Is Seidl's plan optimal for three particles with a Gaussian repulsion?

On a continuous line, the unit cells from x = 0 to 13 have constant densities ρ = A 0.1, B 0.15, C 0.2, D 0.2, E 0.3, F 0.35, G 0.45, H 0.35, J 0.25, K 0.2, L 0.2, M 0.15, P 0.1. Pairs at distance d repel with w = exp(−d²/25). V is the least mean repulsion of any plan, a joint distribution of the 3 positions with density ρ.

Bounds on V are rounded outwards (lower ones down, upper ones up), and percentages come from the printed numbers. Numbers after “at least” are rounded down, and those after “within” up, as is the constant κ.

With ∫xρ = 19.4 and ∫x²ρ = 153.300, the mean d² of a pair is at most (153.300 − 376.36/3) ≈ 27.85, which would need a fixed centre of mass. As w is falling and convex in d², V ≥ 0.984.

The running totals of ρ are 0.1, 0.25, 0.45, 0.65, 0.95, 1.3, 1.75, 2.1, 2.35, 2.55, 2.75, 2.9, 3. Seidl's plan puts particles where they reach t, t + 1 and t + 2, for t uniform in (0, 1), moving linearly through
t | positions | repulsion, at the unrounded positions
0 | 0, 5.14, 7.71 | 1.207
0.1 | 1, 5.43, 8 | 1.365
0.25 | 2, 5.86, 8.6 | 1.467
0.3 | 2.25, 6, 8.8 | 1.480
0.35 | 2.5, 6.11, 9 | 1.494
0.45 | 3, 6.33, 9.5 | 1.495
0.55 | 3.5, 6.56, 10 | 1.495
0.65 | 4, 6.78, 10.5 | 1.493
0.75 | 4.33, 7, 11 | 1.449
0.9 | 4.83, 7.43, 12 | 1.325
0.95 | 5, 7.57, 12.5 | 1.251
1 | 5.14, 7.71, 13 | 1.179
Integrating over t gives V ≤ 1.417225. The plan would be optimal if w were convex in d, but w is concave below d ≈ 3.54. The tangent at d = 5.61 stays under w down to 0, and using it on that stretch makes w convex and gives V ≥ 1.289257. The two differ because neighbours come within 2.58.

A plan on cell centres becomes a continuous one, with the same distances, when all particles slide together across their cells. This one gives V ≤ 1.404:
probability | cells | d | repulsion, rounded
0.1 | AFJ | 5, 8, 3 | 0.368 + 0.077 + 0.698 = 1.143
0.05 | BGJ | 5, 7, 2 | 0.368 + 0.141 + 0.852 = 1.361
0.1 | BHH | 6, 6, 0 | 0.237 + 0.237 + 1.000 = 1.474
0.1 | CGK | 4, 7, 3 | 0.527 + 0.141 + 0.698 = 1.366
0.1 | CHJ | 5, 6, 1 | 0.368 + 0.237 + 0.961 = 1.566
0.1 | DGK | 3, 6, 3 | 0.698 + 0.237 + 0.698 = 1.633
0.1 | DGL | 3, 7, 4 | 0.698 + 0.141 + 0.527 = 1.366
0.1 | EFL | 1, 6, 5 | 0.961 + 0.237 + 0.368 = 1.566
0.05 | EFM | 1, 7, 6 | 0.961 + 0.141 + 0.237 = 1.339
0.05 | EGM | 2, 7, 5 | 0.852 + 0.141 + 0.368 = 1.361
0.05 | EGP | 2, 8, 6 | 0.852 + 0.077 + 0.237 = 1.166
0.05 | EHP | 3, 8, 5 | 0.698 + 0.077 + 0.368 = 1.143
0.05 | FFM | 0, 6, 6 | 1.000 + 0.237 + 0.237 = 1.474

For a lower bound, take any plan and round each coordinate up or down at random, independently and without bias, to a mesh of spacing h. That adds a variance of h²/6 on average, so if w″ ≤ κ the repulsion rises by at most κh²/6 for each pair, or κh²/2 in all. Here w″ peaks at d² = 37.5, and κ = 0.0358 suffices. Whatever the plan, each cell's weight goes equally to its ends, giving node occupations m. So for any potential u on the nodes, the rounded plan costs at least the mesh bound, Σmu + min(repulsion − Σu), minimized over all their configurations. For h = 1, with an optimal u rounded:
x = 0, 1, 2, 3, 4, 5, 6, 7, 8, 9, 10, 11, 12, 13: m = 0.05, 0.125, 0.175, 0.2, 0.25, 0.325, 0.4, 0.4, 0.3, 0.225, 0.2, 0.175, 0.125, 0.05; u = 0.006, 0.182, 0.403, 0.658, 0.909, 1.101, 1.181, 1.178, 1.092, 0.893, 0.639, 0.384, 0.169, 0
Rounded down, Σmu is 2.4985 and the minimum is −1.1135, with particles at 1, 7 and 8.

Finer meshes, with upper bounds from sliding plans across cells of side h (the best of which stands for V in gap/V), give
h | nodes | mesh bound | κh²/2, rounded up | V ≥ | V ≤ | gap/V | time
1 | 14 | 1.385 | 0.018 | 1.367 | 1.404 | 2.7% | 0.01 s
1/2 | 27 | 1.3901 | 0.0045 | 1.3856 | 1.3945 | 0.64% | 0.02 s
1/4 | 53 | 1.39165 | 0.00112 | 1.39053 | 1.39273 | 0.16% | 0.05 s
1/8 | 105 | 1.39201 | 0.00028 | 1.39173 | 1.39229 | 0.040% | 0.2 s
1/16 | 209 | 1.392111 | 0.000070 | 1.392041 | 1.392178 | 0.0098% | 1 s
1/32 | 417 | 1.392134 | 0.000018 | 1.392116 | 1.392151 | 0.0025% | 8 s

In the finest mesh plan, particles can coincide, and the centre of mass has variance 0.74, against 1.4 in Seidl's. A particle's mean distance to its nearest neighbour, by its cell, is (uncertified)
cell | A | B | C | D | E | F | G | H | J | K | L | M | P
Seidl's plan | 4.79 | 4.14 | 3.61 | 3.06 | 2.65 | 2.64 | 2.95 | 2.60 | 2.72 | 3.17 | 3.72 | 4.29 | 4.93
mesh plan | 5.40 | 5.74 | 4.44 | 2.76 | 1.69 | 1.08 | 2.67 | 0.84 | 1.91 | 2.99 | 4.72 | 5.66 | 5.50

The best of these bounds are 1.392116 ≤ V ≤ 1.392151, so Seidl's plan is too high by at least 1.8%. Changing the range in w = exp(−d²/s), and taking the better of the mesh h = 1/16 and the bounds from Seidl's plan:
s | V ≥ | V ≤ | Seidl's plan | which is
2.25 | 0.03799 | 0.03800 | 0.03800 | optimal, as the tangent at d = 1.69 leaves w unchanged at all its distances
9 | 0.61010 | 0.61028 | 0.61028 | within 0.030%, but not proved optimal
64 | 2.0847 | 2.0849 | 2.1456 | too high by at least 2.9%
225 | 2.6729 | 2.6731 | 2.7091 | too high by at least 1.3%